Can H₆⁵⁺ as a piece of the face-centred cubic lattice hold together at any size?

Nuclei 1–6, each of charge 1, are fixed at (0,0,1), (0,1,0), (0,2,1), (1,1,1), (1,2,2) and (2,2,1), in units of a/√2. An electron in ℝ³, at distances r₁, …, r₆ from them, has H = −½Δ − 1/r₁ − … − 1/r₆ in atomic units. Does its ground energy E(a), plus the nuclear repulsion, ever fall below hydrogen's −0.5? If the charges are multiplied by t, below which t* does some size fall under the scaled atom's −0.5t²?

Bounds are rounded outwards (lower ones down, upper ones up), with coefficients of −1/a² rounded up and sizes after "up to" rounded down. The gap comes from the printed bounds.

The point group C₂ makes the sites within {1,6} and {2,5} equivalent. The repulsion is u/a with u = 9/1 + 2/1.41 + 3/1.73 + 1/2, which with exact distances is between 12.6 and 12.7. So H₆⁵⁺ can be bound only where B = a(−0.5 − E) exceeds u.

Large a. For any vector field F, ‖∇ψ + Fψ‖² ≥ 0 shows that E is above the least value of W = potential + ½div F − ½F². Take F radial, of size Z(1 − r²/(0.5a)²), within 0.5a of each nucleus Z, and zero elsewhere. There the other charges Z′, at distances xa, attract by at most Φ/a + Gr/a², with Φ = Σ Z′/x and G = Σ Z′/(x(x − 0.5)). So W ≥ −Z²/2 − Φ/a − Gr/a² + (Z²r²/2 − 2Zr)/(0.5a)². Minimizing over r leaves −Z²/2 − Φ/a − (2 + 0.25G/Z)²/(0.5a²). Outside, W is harmonic, and it jumps up on leaving a sphere, so it is no lower. With exact distances and Φ and G rounded up, E is above the least of these:
site 1: Φ = 2/1 + 1/1.41 + 1/1.73 + 1/2 ≈ 3.79 and G = 2/(1×0.5) + 1/(1.41×0.914) + 1/(1.73×1.23) + 1/(2×1.5) ≈ 5.58, giving −0.5 − 3.79/a − 23.1/a²;
site 2: Φ = 3/1 + 2/1.73 ≈ 4.16 and G = 3/(1×0.5) + 2/(1.73×1.23) ≈ 6.94, giving −0.5 − 4.16/a − 28/a²;
site 3: Φ = 3/1 + 2/1.41 ≈ 4.42 and G = 3/(1×0.5) + 2/(1.41×0.914) ≈ 7.55, giving −0.5 − 4.42/a − 30.3/a²;
site 4: Φ = 5/1 ≈ 5 and G = 5/(1×0.5) ≈ 10, giving −0.5 − 5/a − 40.5/a².

Small a. E rises with a (Lieb–Simon) from the united atom's −18, so B ≤ u up to a = 12.6/17.5 ≥ 0.72. Birman–Schwinger floors carry that on. They keep 3 shells of Sturmians a site, and overstate the attraction by giving all later shells the next one's strength, 1/4:
E(0.72) ≥ −6.6 covers a ≤ 12.6/6.1, so up to 2.
E(2) ≥ −3.27 covers a ≤ 12.6/2.77, so up to 4.5.
E(4.5) ≥ −2.54 covers a ≤ 12.6/2.04, so up to 6.1.
From 6.1 on, the large-a formula gives B ≤ 11.7 ≤ 12.6. So no size of this H₆⁵⁺ is bound. With 1 and 2 shells the steps only get to 2.2 and 4.1. It takes 3 steps with 3 shells (80 ms) and 3 steps with 4 shells (0.1 s).

Charges times t, at size a/t, have t² times the energy and t³ times the repulsion, so t* = sup B/u. (Below it the cluster beats one atom and bare nuclei, though it may still break up in other ways.) The floors below use 9 shells, or where starred Neumann bracketing with a sphere around each nucleus. Between rows E rises, and a²E lies above its chord, being a minimum of functions linear in a. That gives a ceiling on B throughout the stretch from the row before. The last column, from Gaussians, is uncertified.
a | E ≥ | B ≤ | B ≤, throughout | B ≈
0.5 | −8.222 | 3.87 | 4.12 | 3.86
1 | −5.254 | 4.76 | 4.76 | 4.75
1.5 | −3.905 | 5.11 | 5.11 | 5.10
2 | −3.129 | 5.26 | 5.26 | 5.25
2.5 | −2.624 | 5.31 | 5.32 | 5.30
3 | −2.271 | 5.32 | 5.33 | 5.29
4 | −1.816 | 5.27 | 5.33 | 5.21
5 | −1.546 | 5.23 | 5.28 | 5.12
6 | −1.382 | 5.30 | 5.30 | 5.06
8 | −1.213 | 5.71 | 5.71 | 5.02
10 | −1.147 | 6.47 | 6.47 | 5.01
12 | −1.128 | 7.54 | 7.54 | 5.01
15 | −0.9846* | 7.27 | 7.54 | 5.00
20 | −0.8404* | 6.81 | 7.29 | 5.00
Beyond 20, the large-a formula gives B ≤ 7.03. At a = 2.5 a Sturmian trial function has E ≤ −2.61, so B reaches 5.27. The ceiling 7.54 comes from 12 ≤ a ≤ 15, where B is really about 5.00, so most of the slack there is in the floors. So 5.27/12.7 ≤ t* ≤ 7.54/12.6, or t* is in [0.414, 0.599], a gap of 45% of the lower end.